The mixture A₃B₂C in a one-dimensional trap, with contact forces

Three bosons A of mass 1, two bosons B of mass 6 and one particle C of mass 1 move in ℝ, each with p²/2m + ½mx² (ħ = ω = 1). A pair at distance r has V = −0.5δ(r) for AA, V = −δ(r) for AB, V = 2δ(r) for AC, V = 0.5δ(r) for BB and V = −0.5δ(r) for BC. E is the ground-state energy.

Bounds, including those on the pairs' levels, are rounded outwards (lower ones down, upper ones up). The gap and percentages come from the printed numbers.

The total mass is 3 + 12 + 1 = 16. Post's identity makes H − 1/2 a sum of pair terms ½wp² + ½kr² + V, with k = mm′/16 and w = (m + m′)²/(16mm′). For gδ(r) the lowest level is η√(wk), where 2Γ(¾ − η/2)/Γ(¼ − η/2) = −γ and γ = g/(w³k)^¼.
pair | number | k | w | √(wk) | γ | η | level ≥
AA | 3 | 1/16 | 1/4 | 0.1250 | −2.82843 | −3.9695 | −0.4962
AB | 6 | 3/8 | 49/96 | 0.4375 | −2.11616 | −2.1869 | −0.9568
AC | 3 | 1/16 | 1/4 | 0.12500 | 11.314 | 1.40398 | 0.1754
BB | 1 | 9/4 | 1/4 | 0.7500 | 1.1547 | 0.9313 | 0.6984
BC | 2 | 3/8 | 49/96 | 0.4375 | −1.0581 | −0.4121 | −0.1803
So E ≥ 0.5 − 3 × 0.4962 − 6 × 0.9568 + 3 × 0.1754 + 0.6984 − 2 × 0.1803 = −5.8654.

The internal kinetic energy of A₃ and B₂ can be reshared, since any normalized mix of pᵢ − P/N, pⱼ − P′/N′ and two species' relative momentum is conjugate to r, with P and P′ their total momenta. A share s from N bosons of total mass M gives like pairs w = 4s/M, and n unlike pairs √w = Σ√(s(N − 1)²/Mn) + √((M + M′)²/16MM′n). A gives 0.27 (was 3/16) to AA, 0.723 (was 3/4) to AB and 0.007 (was 1/16) to AC; B gives 0.792 (was 3/16) to AB, 0.166 (was 3/4) to BB and 0.042 (was 1/16) to BC (80 ms to optimize).
pair | w, rounded down | √(wk) | γ | η | level ≥
AA | 0.27 × 4/3 ≥ 0.36000 | 0.1500 | −2.15166 | −2.2642 | −0.3397
AB | [√(0.723 × 2/9) + √(0.792 × 1/72) + √(25/384)]² ≥ 0.57892 | 0.4659 | −1.92543 | −1.7921 | −0.8350
AC | [√(0.007 × 4/9) + √(1/9)]² ≥ 0.15140 | 0.09728 | 16.48 | 1.4332 | 0.1394
BB | 0.166 × 1/3 ≥ 0.055333 | 0.352845 | 3.57838 | 1.229439 | 0.4338
BC | [√(0.042 × 1/24) + √(169/384)]² ≥ 0.49735 | 0.4319 | −1.0789 | −0.4377 | −0.1891
Now E ≥ 0.5 − 3 × 0.3397 − 6 × 0.8350 + 3 × 0.1394 + 0.4338 − 2 × 0.1891 = −5.0553.

From above take exp(−½Σar²), with a = 0.37 for AA, 1.7 for AB, −0.041 for AC, 2.1 for BB and 0.22 for BC. A pair has ⟨r²⟩ = (1/2)R and ⟨δ⟩ = 1/√(πR), where R is its resistance in a network of conductances a. Modes within A have stiffness 3 × 0.37 + 2 × 1.7 − 1 × 0.041 = 4.469 and within B have stiffness 3 × 1.7 + 2 × 2.1 + 1 × 0.22 = 9.52. Energies are rounded up.
pair | R | (1/4)a(1/m + 1/m′) | (1/4)kR | ⟨V⟩ | all such pairs
AA | 2/4.469 ≈ 0.4475 | 0.1850 | 0.0070 | −0.4216 | −0.6888
AB | (2/3)/4.469 + (1/2)/9.52 + 1/10.03 ≈ 0.3014 | 0.4959 | 0.0283 | −1.0276 | −3.0204
AC | (2/3)/4.469 + 1/0.298805 ≈ 3.4958 | −0.0205 | 0.0547 | 0.6036 | 1.9134
BB | 2/9.52 ≈ 0.2101 | 0.1750 | 0.1182 | 0.6155 | 0.9087
BC | (1/2)/9.52 + 1/0.3155 ≈ 3.222 | 0.0642 | 0.3021 | −0.1571 | 0.4184
With the centre of mass, E ≤ 0.0313.

So −5.0553 ≤ E ≤ 0.0313. The gap 5.0866 is 50% of the trial state's Σ|⟨V⟩| = 10.2, and resharing closed 14% of Post's. Gaussians of the unrounded widths overshoot the reshared levels by totals of 0.3786 for AA, 1.8953 for AB, 1.5892 for AC, 0.3657 for BB and 0.7454 for BC, leaving 0.1124 for the trial state's extra kinetic energy and rounding. Attraction wins, as E is below the free 3. Without the trap this state has internal energy −1.546 or less, so some of the atoms bind by themselves.

Changing only AB gives:
V for AB | A's share to AB | Post | reshared | upper
δ(r) | 0.37 | 2.760 | 3.538 | 6.773
−0.5δ(r) | 0.561 | −1.207 | −0.630 | 2.599
−2δ(r) | 0.845 | −23.599 | −19.649 | −8.491